Free energy of a mixed-spin Heisenberg cluster of six sites

Quantum spins a of size 2 and b, c, d, e, f of size 1/2 have H = ΣJ S·S′ = a·b + a·c + a·d + a·e + a·f − (c·d + e·f). With ħ and Boltzmann's constant 1, bound F = −T ln Z at T = 1.

Bounds are rounded outwards (lower ones down, upper ones up), and the gaps between them come from the printed numbers.

There are 5 × 2⁵ = 160 states. With X = S(S + 1) = 6 and 3/4, the means mₙ of Hⁿ over them are m₁ = 0, m₂ = ΣJ²XX′/3 = (5×(3/4)×6 + 2×(3/4)²)/3 = 63/8 and, with two triangles, acd and aef, m₃ = (2/3)ΣΠ(JX) − ΣJ³XX′/6 = (2/3)(−2×27/8) − (171/8)/6 = −129/16. Exact integer traces give the next ones as 1251/8, −14895/32, 614115/128, −6037143/256.

Adding angular momenta, a·(b + c + d + e + f) ≥ −7, −c·d ≥ −1/4 and −e·f ≥ −1/4, so H ≥ −15/2. Likewise a·(b + c + d + e + f) ≤ 5, −c·d ≤ 3/4 and −e·f ≤ 3/4, so H ≤ 13/2.

Z/160 is the mean over the spectrum of φ(x) = exp(−x), whose derivatives alternate in sign. A Gauss, Radau or Lobatto rule replaces the spectrum by a few weighted nodes with the same first K moments. It fixes none, one or both of those two ends as nodes, and the others are the roots of an orthogonal polynomial. By Hermite's remainder it overestimates Z if it has a node at −15/2, and otherwise underestimates it.
K = 2: Radau gives (7/57) φ(−15/2) + (50/57) φ(21/20) ≈ 222.0 + 0.3, so F ≥ −10.480.
   Radau gives (338/401) φ(−63/52) + (63/401) φ(13/2) ≈ 2.831 + 0.0002, so F ≤ −6.115.
K = 3: Lobatto gives 0.075238 φ(−15/2) + 0.8385 φ(1/218) + 0.08622 φ(13/2) ≈ 136.03 + 0.83 + 0.0001, so F ≥ −9.995.
   Gauss, from the roots of 168x² + 172x − 1323, gives 0.4103 φ(−3.364) + 0.5897 φ(2.341) ≈ 11.86 + 0.06, so F ≤ −7.553.
K = 4: Radau, from the roots of 9116x² − 9036x − 52501, gives 0.036526 φ(−15/2) + 0.5233 φ(−1.955) + 0.4402 φ(2.946) ≈ 66.04 + 3.70 + 0.02, so F ≥ −9.321.
   Radau, from the roots of 27572x² + 75988x − 159267, gives 0.28687 φ(−4.1484) + 0.6745 φ(1.392) + 0.03859 φ(13/2) ≈ 18.17 + 0.17 + 6×10⁻⁵, so F ≤ −7.984.
K = 5: Lobatto, from the roots of 136958x² + 49433x − 789620, gives 0.0283044 φ(−15/2) + 0.4227 φ(−2.588) + 0.5295 φ(2.227) + 0.01950 φ(13/2) ≈ 51.18 + 5.62 + 0.06 + 3×10⁻⁵, so F ≥ −9.116.
   Gauss, from the roots of x³ + 2.809x² − 16.98x − 14.06, gives 0.1275 φ(−5.451) + 0.5463 φ(−0.7585) + 0.3262 φ(3.400) ≈ 29.71 + 1.17 + 0.01, so F ≤ −8.505.
K = 6: Radau, from the roots of x³ − 0.167243x² − 14.0309x + 3.08221, gives 0.019498 φ(−15/2) + 0.23437 φ(−3.7706) + 0.4986 φ(0.2199) + 0.2475 φ(3.718) ≈ 35.25 + 10.17 + 0.40 + 0.01, so F ≥ −8.901.
   Radau, from the roots of x³ + 4.4895x² − 12.350x − 23.766, gives 0.091105 φ(−5.9000) + 0.4872 φ(−1.422) + 0.4119 φ(2.833) + 0.009788 φ(13/2) ≈ 33.26 + 2.02 + 0.02 + 1×10⁻⁵, so F ≤ −8.639.

Twenty traces took <0.01 s. Gaps are relative to −T ln 160 − F, which is 3.74 at the last row's midpoint, and some odd K are skipped.
K | F ≥ | F ≤ | gap
6 | −8.901 | −8.639 | 7.0%
7 | −8.858 | −8.768 | 2.4%
8 | −8.827 | −8.795 | 0.86%
9 | −8.8215 | −8.8130 | 0.23%
10 | −8.8182 | −8.8156 | 0.070%
12 | −8.81773 | −8.81761 | 0.0032%
14 | −8.8177064 | −8.8177034 | 8.0×10⁻⁵%
For the lower bound at K = 6, the bond-by-bond floor −8 gives −8.974.

The susceptibility has χT = tr M²e^(−H/T)/Z, with M = ΣSᶻ. The same rules bound that trace, on the spectrum weighted by M², and it is divided by the opposite bound on Z. The mean of M² over all states is ΣX/3 = 13/4, that of M²H is (2/9)ΣJXX′ = 19/4, and higher powers of H give 831/32, 3955/64, 12849/32, 108683/128. With K = 12:
T | F ≥ | F ≤ | χT ≥ | χT ≤
4 | −21.346 | −21.345 | 2.136 | 2.137
2 | −12.246 | −12.245 | 1.346 | 1.347
1 | −8.818 | −8.817 | 0.662 | 0.663
1/2 | −7.903 | −7.896 | 0.32 | 0.35
1/4 | −7.68 | −7.64 | 0.12 | 0.30